Lehmann's bounds on three ¹Σ⁺ levels of BH₂⁵⁺ (line with spacings R and 3R/2, R = 1 bohr)

Two electrons move in the continuum around fixed nuclei: H(1), B and H(2) lie on a line in that order, with spacings R and 3R/2, where R = 1. In atomic units Ĥ = h₁ + h₂ + 1/r₁₂, with h = −∇²/2 − 1/r_H(1) − 5/r_B − 1/r_H(2). Energies omit the nuclear repulsion, 5/1 + 5/1.5 + 1/2.5 ≈ 8.733. The point group is C∞v, of whose rotations about the z axis only multiples of 45° are used to sort the states. In the sector ¹Σ⁺ (totally symmetric), the levels are E₀ ≤ E₁ ≤ …, with each multiplet counted once. Enclose the lowest few together.

Energy bounds are rounded outwards (lower ones and ρ down, upper ones up), and certified gaps are rounded up. Heights above E₀ and their percentages come from the printed bounds.

The states of h below −2.1 are counted by the eigenvalues above 1 of its Birman–Schwinger kernel. Expanding that in 1518 Sturmians, with a bound on the rest, shows that eigenvalue number 15 is at most 0.909, so there are only 14: 6×σ + 3×π + δ. Gaussian orbitals |i⟩ approximate those, and 7×σ + 3×π + δ more, marked °, allow for correlation. Bounds on their residuals prove h ≥ Σ eᵢ|i⟩⟨i| − 2.1(1 − P), where P projects on all 29. These are the main ones used below, with their radius about the centre of charge, their mean inverse distance from each kind of centre (which shows where they sit) and their e:

orbital | √⟨r²⟩ | ⟨1/r_H(1)⟩ | ⟨1/r_B⟩ | ⟨1/r_H(2)⟩ | e
1σ | 0.355 | 1.01 | 5.00 | 0.67 | −14.170
2σ | 1.07 | 1.61 | 1.31 | 0.58 | −5.149
3σ | 1.20 | 0.68 | 1.28 | 0.99 | −4.662
4σ | 1.6 | 0.70 | 0.78 | 1.09 | −2.972
5σ | 2.0 | 0.75 | 0.76 | 0.56 | −2.512
6σ | 2.4 | 0.57 | 0.67 | 0.43 | −2.298
7σ° | 1.8 | 1.05 | 0.87 | 1.46 | −1.261

Without repulsion a configuration has its bare energy, the sum of its e. A state with an electron outside P is only known to lie above −14.170 − 2.1 = −16.270, a ceiling on every bound from these orbitals. Bazley's projection restores part of the repulsion: by Cauchy–Schwarz, 1/r₁₂ is at least the operator that is (Q r₁₂ Q)⁻¹ on a set Q of configurations and 0 elsewhere, so that replacement lowers every level.

Alone in Q, a configuration is lifted by 1/⟨r₁₂⟩, which is less than its true ⟨1/r₁₂⟩, while the others stay at their bare energies. The lowest few are:

sector | configuration | bare | ⟨r₁₂⟩ | bare + 1/⟨r₁₂⟩ | ⟨1/r₁₂⟩
¹Σ⁺ | (1σ)² | −14.170 − 14.170 = −28.340 | 0.4377 | −26.06 | 3.12
¹Σ⁺ | 1σ 2σ | −14.170 − 5.149 = −19.319 | 0.9776 | −18.30 | 1.34
¹Σ⁺ | 1σ 3σ | −14.170 − 4.662 = −18.832 | 1.175 | −17.98 | 1.20
¹Σ⁺ | 1σ 4σ | −14.170 − 2.972 = −17.142 | 1.597 | −16.52 | 0.768
¹Σ⁺ | 1σ 5σ | −14.170 − 2.512 = −16.682 | 1.887 | −16.15 | 0.776
¹Σ⁺ | 1σ 6σ | −14.170 − 2.298 = −16.468 | 2.286 | −16.03 | 0.625
¹Σ⁺ | 1σ 7σ° | −14.170 − 1.261 = −15.431 | 1.618 | −14.81 | 0.869

That projection supplies a ρ ≤ Eₙ. Take the lowest n Ritz functions ψ of K correlated Gaussians, with upper bounds λ and residuals r = (Ĥ − λ)ψ. If their matrix of (Ĥ − x)(Ĥ − ρ) has k negative eigenvalues, then at least k levels lie between x and ρ, so Eₙ₋ₖ > x. That is Lehmann's bound. Even with half its kinetic energy, h is certified to stay above −29. So with T the electrons' kinetic energy and any s > 0, Ĥ + c ≥ (T + s)/2 for c = 58 + s/2. Dividing the product by Ĥ + c gives a weighted bound, in which (ρ + c)μ takes the place of ‖r‖² when x is near λ, for a certified μ ≥ 2⟨r|(T + s)⁻¹|r⟩. For comparison, "one by one" estimates the gap from applying that to single functions from the top down, each taking as its ρ the better of the result for the level above and Bazley's bound on it.

¹Σ⁺ has 13·14/2 (σ⊗σ) + 6·7/2 (π⊗π) + 2·3/2 (δ⊗δ) = 115 configurations. With Q made from the lowest orbitals:

orbitals | size of Q | E₀ ≥ | E₁ ≥ | E₂ ≥ | E₃ ≥
1 | 1 | −26.056 | −19.319 | −18.832 | −17.142
2 | 3 | −26.041 | −18.832 | −18.286 | −17.142
3 | 6 | −25.982 | −18.286 | −17.943 | −17.142
5 | 7 | −25.977 | −18.285 | −17.938 | −17.142
8 | 13 | −25.971 | −18.277 | −17.930 | −16.682
14 | 28 | −25.947 | −18.234 | −17.892 | −16.493
20 | 66 | −25.869 | −18.179 | −17.839 | −16.446
29 | 115 | −25.570 | −18.114 | −17.768 | −16.423

Take n = 3, ρ = −16.423, s = 20 and c = 68. In brackets is each Ritz value's gap to its weighted lower bound, with both rounded outwards:

K | λ₀ | λ₁ | λ₂ | seconds
12 | −25.317 (1.037) | −17.891 (8.187) | −17.558 (8.255) | 0.5
24 | −25.356 (0.184) | −18.044 (1.972) | −17.699 (1.744) | 1.0
48 | −25.366 (0.032) | −18.077 (0.334) | −17.729 (0.318) | 2.2
96 | −25.3689 (0.0029) | −18.081 (0.029) | −17.733 (0.034) | 6.8
192 | −25.36912 (0.00033) | −18.0823 (0.0034) | −17.7334 (0.0040) | 23
384 | −25.369144 (0.000041) | −18.08235 (0.00060) | −17.73353 (0.00066) | 93

At K = 384, the certified gaps compare with the estimates from the matrix's diagonal alone:

level | ‖r‖²/(ρ − λ) | unweighted gap | μ(ρ + c)/(ρ − λ) | weighted gap | one by one
E₀ | 2.95/8.946144 ≈ 0.33 | 0.34 | 7.07×10⁻⁶·51.577/8.946144 ≈ 4.1×10⁻⁵ | 0.000041 | 4.8×10⁻⁵
E₁ | 2.84/1.65935 ≈ 1.7 | 2.0 | 1.90×10⁻⁵·51.577/1.65935 ≈ 0.00059 | 0.00060 | 0.0027
E₂ | 2.99/1.31053 ≈ 2.3 | 2.1 | 1.66×10⁻⁵·51.577/1.31053 ≈ 0.00065 | 0.00066 | 0.00065

level | leading configurations (uncertified) | best enclosure | height above E₀
E₀ | (1σ)² 98% | [−25.369185, −25.369144] | —
E₁ | 1σ 2σ 96% | [−18.08295, −18.08235] | [7.286194, 7.286835] (±0.0044%)
E₂ | 1σ 3σ 94% | [−17.73419, −17.73353] | [7.634954, 7.635655] (±0.0046%)